Spectral gap of a quantum graph with 14 vertices and 22 wires

The wires are AN, EG, EI, JK of length 1; BD, FM, GI, GK, HL of length 2; AB, AH, CI, DF, EH, FH, GJ, LM of length 3; BC, CK, DE, IM, JL of length 4. The Hamiltonian is −d²/dx², with ψ continuous and outgoing slopes that add up to zero at each vertex, so λ₁ = 0. Bound the gap λ₂. How far does it fall when a wire is cut at its midpoint?

Bounds are rounded outwards (lower ones down, upper ones up). Percentages and ratios come from the printed bounds.

Cutting AN disconnects the graph, so rearrangement compares it only with an interval of the same length 58 (Nicaise): λ₂ ≥ π²/3364 ≥ 0.00293.

From above, take ψ linear on each wire, with A = 11, B = 7, C = −5, D = 6, E = −4, F = 5, G = −7, H = 4, I = −5, J = −9, K = −9, L = 0, M = 2, N = 12.

wire | ℓ | ∫ψ′² | ∫ψ | ∫ψ²
AB | 3 | 16/3 | 27 | 247
AH | 3 | 49/3 | 45/2 | 181
AN | 1 | 1 | 23/2 | 397/3
BC | 4 | 36 | 4 | 52
BD | 2 | 1/2 | 13 | 254/3
CI | 3 | 0 | −15 | 75
CK | 4 | 4 | −28 | 604/3
DE | 4 | 25 | 4 | 112/3
DF | 3 | 1/3 | 33/2 | 91
EG | 1 | 9 | −11/2 | 31
EH | 3 | 64/3 | 0 | 16
EI | 1 | 1 | −9/2 | 61/3
FH | 3 | 1/3 | 27/2 | 61
FM | 2 | 9/2 | 7 | 26
GI | 2 | 2 | −12 | 218/3
GJ | 3 | 4/3 | −24 | 193
GK | 2 | 2 | −16 | 386/3
HL | 2 | 8 | 4 | 32/3
IM | 4 | 49/4 | −6 | 76/3
JK | 1 | 0 | −9 | 81
JL | 4 | 81/4 | −18 | 108
LM | 3 | 4/3 | 3 | 4
all | 58 | 1031/6 | −12 | 5638/3

With its mean removed, λ₂ ≤ (1031/6)/(5638/3 − (−12)²/58) = 29899/326572 ≤ 0.09156.

On all such functions, ∫ψ′² − 0.09∫ψ² has the diagonal (1.457, 0.8133, 0.5033, 0.8133, 2.313, 0.9267, 2.093, 1.17, 1.783, 1.343, 1.54, 0.8133, 0.8133, 0.97) and the off-diagonals −1.015 for ℓ = 1, −0.53 for ℓ = 2, −0.3783 for ℓ = 3 and −0.31 for ℓ = 4. Of its pivots 1.46, 0.715, 0.369, 0.277, 1.97, 0.320, 1.42, −0.623, 6.39, 1.28, 0.919, 0.579, 0.318, 0.014, one is negative, so these functions' gap exceeds 0.09. The rest of a general ψ vanishes at the vertices, adds its energy without a cross term, and costs at least π²/16. By Cauchy–Schwarz, 1/λ₂ ≤ 1/0.09 + 16/π², so λ₂ ≥ 0.07854. Dividing the wires into equal elements, the same two arguments give:

length | nodes | lower | upper | width/upper | time
1 | 50 | 0.08582 | 0.08658 | 0.88% | 4 ms
1/2 | 108 | 0.08592 | 0.08612 | 0.23% | 10 ms
1/4 | 224 | 0.085948 | 0.085996 | 0.056% | 30 ms
1/8 | 456 | 0.085954 | 0.085967 | 0.015% | 0.2 s

On a wire of length ℓ, a solution of energy k² is fixed by its end values, which allows an exact count. The number of levels below k² is Σ⌊kℓ/π⌋ plus the number of negative Gaussian pivots of the vertex matrix with diagonal Σ cot kℓ and off-diagonals −1/sin kℓ.

Here every kℓ is below π, so only the pivots count.

k | pivots, A to N | count
0.29318 | 4.97, 2.41, 1.18, 0.842, 6.48, 0.728, 4.20, −7.73, 13.8, 4.33, 2.87, 1.90, 0.979, 0.00013 | 1
0.29319 | 4.97, 2.41, 1.18, 0.842, 6.47, 0.727, 4.20, −7.76, 13.8, 4.33, 2.87, 1.90, 0.979, −0.00018 | 2

The count alone gives 0.0859545 ≤ λ₂ ≤ 0.0859604, and its lower bound is 29 times the first one.

A cut only removes a constraint, so it cannot raise λ₂. The same count is repeated for each wire that lies on a loop.

cut | trial ψ at its vertices | new λ₂ ≥ | new λ₂ ≤ | change of midpoint
BC | 7, −5 | 0.049089 | 0.049090 | −43%
DE | 6, −4 | 0.061660 | 0.061661 | −28%
JL | −9, 0 | 0.056542 | 0.056543 | −34%
EH | −4, 4 | 0.062424 | 0.062425 | −27%
AH | 11, 4 | 0.043847 | 0.043848 | −49%
IM | −5, 2 | 0.063537 | 0.063538 | −26%
AB | 11, 7 | 0.055405 | 0.055406 | −36%
CK | −5, −9 | 0.068709 | 0.068710 | −20%
HL | 4, 0 | 0.065204 | 0.065205 | −24%
EG | −4, −7 | 0.069931 | 0.069932 | −19%
FM | 5, 2 | 0.068564 | 0.068565 | −20%
GI | −7, −5 | 0.083726 | 0.083728 | −2.6%
GJ | −7, −9 | 0.084261 | 0.084262 | −2.0%
GK | −7, −9 | 0.081750 | 0.081751 | −4.9%
LM | 0, 2 | 0.082799 | 0.082800 | −3.7%
BD | 7, 6 | 0.059356 | 0.059357 | −31%
DF | 6, 5 | 0.065394 | 0.065396 | −24%
EI | −4, −5 | 0.083146 | 0.083148 | −3.3%
FH | 5, 4 | 0.084973 | 0.084974 | −1.1%
CI | −5, −5 | 0.070179 | 0.070180 | −18%
JK | −9, −9 | 0.082935 | 0.082936 | −3.5%

Among these, the largest fall is 49%, for AH.